Casimir bounds for a Heisenberg magnet on a graph of six sites and eight bonds

Site i has spin sᵢ and spin vector Sᵢ (ħ = 1). Enclose the lowest eigenvalue E₀ of
  (a) H = S₁·S₂ + 4S₂·S₃ + 4S₂·S₄ + S₃·S₅ + S₃·S₆ + S₄·S₅ + S₄·S₆ + S₅·S₆, with all spins 3/2
  (b) H = 4S₁·S₂ + 2S₂·S₃ + 3S₂·S₄ + 2S₃·S₅ + 4S₃·S₆ + 2S₄·S₅ + 3S₄·S₆ + 4S₅·S₆, with all spins 1/2

Bounds are rounded outwards (lower ones down, upper ones up). Percentages come from the rounded numbers as printed.

(a) Giving each term its own lowest eigenvalue, E₀ ≥ −105/2. Larger blocks can do better, and the addition of angular momenta solves some of them.

If the spins of two groups of sites add up to p ≥ q, the scalar product of their spin vectors is at least −q(p + 1). Allowing stars (a site with some of its neighbours), write H as the sum of the left sides in
  (5/2)S₂·(S₃ + S₄) ≥ −(5/2)·(3/2)·4 = −15
  S₂·(S₁ + S₃ + S₄) ≥ −(3/2)·(11/2) = −33/4
  (1/2)S₃·(S₂ + S₅ + S₆) ≥ −(1/2)·(3/2)·(11/2) = −33/8
  (1/2)S₄·(S₂ + S₅ + S₆) ≥ −33/8
  (1/2)S₅·(S₃ + S₄ + S₆) ≥ −33/8
  (1/2)S₆·(S₃ + S₄ + S₅) ≥ −33/8
The shared terms add up: 5/2 + 1 + 1/2 = 4 for S₂·S₃, S₂·S₄; 1/2 + 1/2 = 1 for S₃·S₅, S₃·S₆, S₄·S₅, S₄·S₆, S₅·S₆. So E₀ ≥ −159/4 = −39.75.

Over all pairs of a group with total spin S, Σ Sᵢ·Sⱼ = [S(S+1) − Σ sᵢ(sᵢ+1)]/2. Allowing fully connected groups, write H as the sum of the left sides in
  (5/2)S₂·(S₃ + S₄) ≥ −15
  S₂·(S₁ + S₃ + S₄) ≥ −33/4
  (1/2)S₃·(S₂ + S₅ + S₆) ≥ −33/8
  (1/2)S₄·(S₂ + S₅ + S₆) ≥ −33/8
  (1/2)[S₃·S₅ + S₃·S₆ + S₅·S₆] ≥ (1/2)(3/4 − 3·(15/4))/2 = −21/8
  (1/2)[S₄·S₅ + S₄·S₆ + S₅·S₆] ≥ −21/8
Here 5/2 + 1 + 1/2 = 4 for S₂·S₃, S₂·S₄; 1/2 + 1/2 = 1 for S₃·S₅, S₃·S₆, S₄·S₅, S₄·S₆, S₅·S₆. So E₀ ≥ −147/4 = −36.75. Allowing bipartite blocks (two groups with every bond between them) gains nothing.

For an upper bound, take the state with
  S₁ + S₃ + S₄ (spin 9/2) and S₂ + S₅ + S₆ (spin 9/2) coupled to spin 0, with scalar product −99/4
In a group of sites at its largest spin p, Sᵢ acts as sᵢ/p times the group's spin, and an inner bond gives sᵢsⱼ. This gives ⟨H⟩ = −11/4 + 4·(−11/4) + 4·(−11/4) − 11/4 − 11/4 − 11/4 − 11/4 + 9/4 = −67/2 = −33.5.

Hence −36.75 ≤ E₀ ≤ −33.5, a gap of 9.7% of the trial energy's depth below the spectrum's mean (at 0). Numerically (uncertified) E₀ ≈ −33.8541, so the lower bound has 89% of the slack.

(b) Term by term, E₀ ≥ −18.

Allowing stars, write H as the sum of the left sides in
  (3/2)S₁·S₂ ≥ −(3/2)·(1/2)·(3/2) = −9/8
  S₃·S₆ ≥ −(1/2)·(3/2) = −3/4
  S₂·(S₁ + S₄) ≥ −(1/2)·2 = −1
  (3/2)S₂·(S₁ + S₃ + S₄) ≥ −(3/2)·(1/2)·(5/2) = −15/8
  (1/2)S₃·(S₂ + S₅ + S₆) ≥ −(1/2)·(1/2)·(5/2) = −5/8
  (1/2)S₄·(S₂ + S₅ + S₆) ≥ −5/8
  (3/2)S₅·(S₃ + S₄ + S₆) ≥ −15/8
  (5/2)S₆·(S₃ + S₄ + S₅) ≥ −(5/2)·(1/2)·(5/2) = −25/8
Here 3/2 + 1 + 3/2 = 4 for S₁·S₂; 1 + 1/2 + 5/2 = 4 for S₃·S₆; 1 + 3/2 + 1/2 = 3 for S₂·S₄; 3/2 + 1/2 = 2 for S₂·S₃; 1/2 + 3/2 = 2 for S₃·S₅, S₄·S₅; 1/2 + 5/2 = 3 for S₄·S₆; 3/2 + 5/2 = 4 for S₅·S₆. So E₀ ≥ −11.

Allowing fully connected groups, write H as the sum of the left sides in
  S₁·S₂ ≥ −3/4
  S₃·S₆ ≥ −3/4
  S₂·(S₁ + S₄) ≥ −1
  2S₂·(S₁ + S₃ + S₄) ≥ −2·(1/2)·(5/2) = −5/2
  S₆·(S₃ + S₄) ≥ −1
  2[S₃·S₅ + S₃·S₆ + S₅·S₆] ≥ 2(3/4 − 3·(3/4))/2 = −3/2
  2[S₄·S₅ + S₄·S₆ + S₅·S₆] ≥ −3/2
Here 1 + 1 + 2 = 4 for S₁·S₂, S₃·S₆; 1 + 2 = 3 for S₂·S₄, S₄·S₆; 2 + 2 = 4 for S₅·S₆. So E₀ ≥ −9. Allowing bipartite blocks gains nothing.

For an upper bound, take 2a + 3b − 2c − d, where a = (1,2)(3,5)(4,6), b = (1,2)(3,6)(4,5), c = (1,5)(2,4)(3,6), d = (1,6)(2,3)(4,5) are products of singlets (↑↓ − ↓↑)/√2. Between two of them, Sᵢ·Sⱼ is −3/4 or 3/4 times the overlap if their bonds link i to j in an odd or even number of steps, and otherwise 0. So
  ⟨a|H|a⟩ = (3/4)(−4 − 2 − 3) = −27/4
  ⟨a|b⟩ = 1/2, ⟨a|H|b⟩ = (3/8)(−4 − 2 − 4 − 2 − 3 + 4) = −33/8
  ⟨a|c⟩ = −1/4, ⟨a|H|c⟩ = (−3/16)(−4 − 2 − 3 − 2 − 4 − 2 − 3 + 4) = 3
  ⟨a|d⟩ = −1/4, ⟨a|H|d⟩ = (−3/16)(−4 − 2 − 3 − 2 − 4 − 2 − 3 + 4) = 3
  ⟨b|H|b⟩ = (3/4)(−4 − 4 − 2) = −15/2
  ⟨b|c⟩ = −1/2, ⟨b|H|c⟩ = (−3/8)(−4 − 3 − 4 − 2) = 39/8
  ⟨b|d⟩ = −1/2, ⟨b|H|d⟩ = (−3/8)(−4 − 2 − 4 − 2) = 9/2
  ⟨c|H|c⟩ = (3/4)(−3 − 4) = −21/4
  ⟨c|d⟩ = 1/4, ⟨c|H|d⟩ = (3/16)(−4 − 2 − 3 − 2 − 4 − 2 − 3 + 4) = −3
  ⟨d|H|d⟩ = (3/4)(−2 − 2) = −3
and ⟨H⟩ = [4·(−27/4) + 12·(−33/8) − 8·3 − 4·3 + 9·(−15/2) − 12·(39/8) − 6·(9/2) + 4·(−21/4) + 4·(−3) − 3]/[4 + 12·(1/2) − 8·(−1/4) − 4·(−1/4) + 9 − 12·(−1/2) − 6·(−1/2) + 4 + 4·(1/4) + 1] = −603/74 ≤ −8.1486.

Hence −9 ≤ E₀ ≤ −8.1486, a gap of 10% of the trial energy's depth below the spectrum's mean (at 0). Numerically E₀ ≈ −8.1632, so the lower bound has 98% of the slack.